A wire with three sharp bends

A hard-walled strip of width 1 has mitred corners. Its centre line comes from infinity, turns 135° left at A, runs 3, turns 90° right at B, runs 1.5, turns 90° left at C, and goes on for ever. Bound the eigenvalues λₙ of −∇² below the continuum's edge π².

Bounds are rounded outwards (lower ones down, upper ones up), and the sector's radius is rounded down. Gaps and binding energies come from the printed numbers.

A 45° sector of radius 2.613 fits into the outer corner at A, out to the inner corner. The first zero of J₄ is below 7.589, so λ₁ ≤ (7.589/2.613)² ≤ 8.436, which is already below the edge.

Let the two leads start 1/4 beyond the first and last inner corners. Cut each lead off. A hard wall at the cut raises the levels. A Robin wall with the coefficient κ = √(t − ε), where t is that lead's threshold, can only lower any level that lies below the energy ε. With ε at the edge, finite elements (Lehmann–Goerisch from below, Ritz from above) bracket the count:

lead kept, in widths | Robin levels ≥ | hard levels ≤ | count | time
0 | 6.666, 8.445, 10.14 | 7.362, 9.130, 11.53 | 2 | 0.3 s
1/2 | 6.913, 8.653, 10.09 | 7.040, 8.893, 10.73 | 2 | 0.4 s
3/2 | 6.970, 8.748, 10.02 | 6.979, 8.780, 10.33 | 2 | 0.4 s

Putting ε at each level gives the lower bounds below, and trial tails that decay at the rate κ give the upper ones. Binding is the edge minus the upper bound.

n | κ | lower | upper | binding/edge | gap/binding
1 | 1.7 | 6.9736 | 6.9753 | 29.3% | 0.059%
2 | 1.05 | 8.76364 | 8.76455 | 11.2% | 0.082%

So exactly two levels lie below the edge. By the same method, a lone bend has its lowest level in [9.1690, 9.1702] at 90° and [6.9769, 6.9784] at 135°. So by the upper bounds λ₁ binds 1.00 times as strongly as the sharpest bend alone. The table gives the trial probabilities (uncertified).

n | AB | BC | both ends
1 | 50.1% | 0.1% | 49.8%
2 | 21.7% | 51.1% | 27.2%